Rotating before bounding: the Ising model in a tilted field on a single bond

Each site has a spin ½ with Pauli matrices X, Y, Z, and a string is a product of these. Enclose the lowest eigenvalue E₀ of
  (a) H = Z₁Z₂ − 4X₁ − 4X₂ − Z₁ − Z₂
  (b) H = −2Z₁Z₂ − X₁ − X₂ − Z₁ − Z₂
  (c) H = Z₁Z₂ − 2X₁ − 2X₂ − Z₁ − Z₂

Bounds, including intermediate ones, are rounded outwards (lower ones down, upper ones up). Percentages come from the rounded numbers as printed.

(a) A sum Σ aP of mutually anticommuting strings squares to Σ a², so it is at least −√(Σ a²). Splitting the terms into such groups,
  −4X₁ − Z₁ ≥ −√(16 + 1) = −√17
  −4X₂ − Z₂ ≥ −√(16 + 1) = −√17
  Z₁Z₂ ≥ −1
and E₀ ≥ −1 − 2√17 ≥ −9.2463.

A unitary U = exp(iθG/2) keeps the spectrum but changes this bound, so G and θ can be chosen to improve it. A string P that anticommutes with G becomes U†PU = cP + i·sPG, where c = cos θ and s = sin θ. G = Y₁Z₂ with c = 0.96, s = −0.28 sends
  Z₁Z₂ → 0.96Z₁Z₂ − 0.28X₁, −4X₁ → −3.84X₁ − 1.12Z₁Z₂, −4X₂ → −3.84X₂ + 1.12Y₁Y₂, −Z₁ → −0.96Z₁ + 0.28X₁Z₂
and gives H′ = −0.16Z₁Z₂ − 4.12X₁ − 3.84X₂ + 1.12Y₁Y₂ − 0.96Z₁ + 0.28X₁Z₂ − Z₂.
G = Y₂ with c = 0.96, s = 0.28 sends
  −0.16Z₁Z₂ → −0.1536Z₁Z₂ − 0.0448Z₁X₂, −3.84X₂ → −3.6864X₂ + 1.0752Z₂, 0.28X₁Z₂ → 0.2688X₁Z₂ + 0.0784X₁X₂, −Z₂ → −0.96Z₂ − 0.28X₂
and gives H″ = −0.1536Z₁Z₂ − 0.0448Z₁X₂ − 4.12X₁ − 3.9664X₂ + 0.1152Z₂ + 1.12Y₁Y₂ − 0.96Z₁ + 0.2688X₁Z₂ + 0.0784X₁X₂.

Grouping again,
  −4.12X₁ − 0.96Z₁ + 1.12Y₁Y₂ ≥ −4.377
  −3.9664X₂ + 0.2688X₁Z₂ − 0.1536Z₁Z₂ ≥ −3.979
  0.0784X₁X₂ − 0.0448Z₁X₂ + 0.1152Z₂ ≥ −0.147
so E₀ ≥ −8.503.

For an upper bound, use the original H and take the state (unnormalized, with Z = 1 on ↑):
  3|↑↑⟩ + 3|↑↓⟩ + 3|↓↑⟩ + 2|↓↓⟩ on sites 1 and 2, with ⟨X₁⟩ = ⟨X₂⟩ = 30/31, ⟨Z₁⟩ = ⟨Z₂⟩ = 5/31, ⟨Z₁Z₂⟩ = −5/31
This gives ⟨H⟩ = −5/31 − 4·(30/31) − 4·(30/31) − 5/31 − 5/31 = −255/31 ≤ −8.2258.

Hence −8.503 ≤ E₀ ≤ −8.2258, a gap of 3.4% of the trial energy's depth below the spectrum's mean (at 0). Numerically (uncertified) E₀ ≈ −8.2544, so the lower bound has 90% of the slack.

(b) Grouping the terms,
  −X₁ − Z₁ ≥ −√(1 + 1) = −√2
  −X₂ − 2Z₁Z₂ ≥ −√(1 + 4) = −√5
  −Z₂ ≥ −1
and E₀ ≥ −1 − √2 − √5 ≥ −4.6503.

G = Y₁Z₂ with c = 0.6, s = 0.8 sends
  −2Z₁Z₂ → −1.2Z₁Z₂ − 1.6X₁, −X₁ → −0.6X₁ + 0.8Z₁Z₂, −X₂ → −0.6X₂ − 0.8Y₁Y₂, −Z₁ → −0.6Z₁ − 0.8X₁Z₂
and gives H′ = −0.4Z₁Z₂ − 2.2X₁ − 0.6X₂ − 0.8Y₁Y₂ − 0.6Z₁ − 0.8X₁Z₂ − Z₂.
G = Y₂ with c = 0.6, s = −0.8 sends
  −0.4Z₁Z₂ → −0.24Z₁Z₂ + 0.32Z₁X₂, −0.6X₂ → −0.36X₂ − 0.48Z₂, −0.8X₁Z₂ → −0.48X₁Z₂ + 0.64X₁X₂, −Z₂ → −0.6Z₂ + 0.8X₂
and gives H″ = −0.24Z₁Z₂ + 0.32Z₁X₂ − 2.2X₁ + 0.44X₂ − 1.08Z₂ − 0.8Y₁Y₂ − 0.6Z₁ − 0.48X₁Z₂ + 0.64X₁X₂.

Grouping again,
  −2.2X₁ − 0.6Z₁ − 0.8Y₁Y₂ ≥ −2.417
  0.44X₂ − 0.48X₁Z₂ − 0.24Z₁Z₂ ≥ −0.694
  0.64X₁X₂ + 0.32Z₁X₂ − 1.08Z₂ ≥ −1.296
so E₀ ≥ −4.407.

For an upper bound, use the original H and take these blocks side by side:
  6|↑⟩ + |↓⟩ on site 1, with ⟨X₁⟩ = 12/37, ⟨Z₁⟩ = 35/37
  6|↑⟩ + |↓⟩ on site 2, with ⟨X₂⟩ = 12/37, ⟨Z₂⟩ = 35/37
A term's mean is the product of its parts' means in the blocks. This gives ⟨H⟩ = −2·(35/37)·(35/37) − 12/37 − 12/37 − 35/37 − 35/37 = −5928/1369 ≤ −4.3301.

Hence −4.407 ≤ E₀ ≤ −4.3301, a gap of 1.8% of the trial energy's depth below the spectrum's mean (at 0). Numerically E₀ ≈ −4.3402, so the lower bound has 87% of the slack.

(c) Grouping the terms,
  −2X₁ − Z₁ ≥ −√(4 + 1) = −√5
  −2X₂ − Z₂ ≥ −√(4 + 1) = −√5
  Z₁Z₂ ≥ −1
and E₀ ≥ −1 − 2√5 ≥ −5.4722.

G = Y₁Z₂ with c = 0.96, s = −0.28 sends
  Z₁Z₂ → 0.96Z₁Z₂ − 0.28X₁, −2X₁ → −1.92X₁ − 0.56Z₁Z₂, −2X₂ → −1.92X₂ + 0.56Y₁Y₂, −Z₁ → −0.96Z₁ + 0.28X₁Z₂
and gives H′ = 0.4Z₁Z₂ − 2.2X₁ − 1.92X₂ + 0.56Y₁Y₂ − 0.96Z₁ + 0.28X₁Z₂ − Z₂.

Grouping again,
  −2.2X₁ − 0.96Z₁ + 0.56Y₁Y₂ ≥ −2.465
  −1.92X₂ − Z₂ ≥ −2.165
  0.28X₁Z₂ + 0.4Z₁Z₂ ≥ −0.489
so E₀ ≥ −5.119.

For an upper bound, use the original H and take the state:
  5|↑↑⟩ + 4|↑↓⟩ + 4|↓↑⟩ + 2|↓↓⟩ on sites 1 and 2, with ⟨X₁⟩ = ⟨X₂⟩ = 56/61, ⟨Z₁⟩ = ⟨Z₂⟩ = 21/61, ⟨Z₁Z₂⟩ = −3/61
This gives ⟨H⟩ = −3/61 − 2·(56/61) − 2·(56/61) − 21/61 − 21/61 = −269/61 ≤ −4.4098.

Hence −5.119 ≤ E₀ ≤ −4.4098, a gap of 16% of the trial energy's depth below the spectrum's mean (at 0). Numerically E₀ ≈ −4.4186, so the lower bound has 99% of the slack.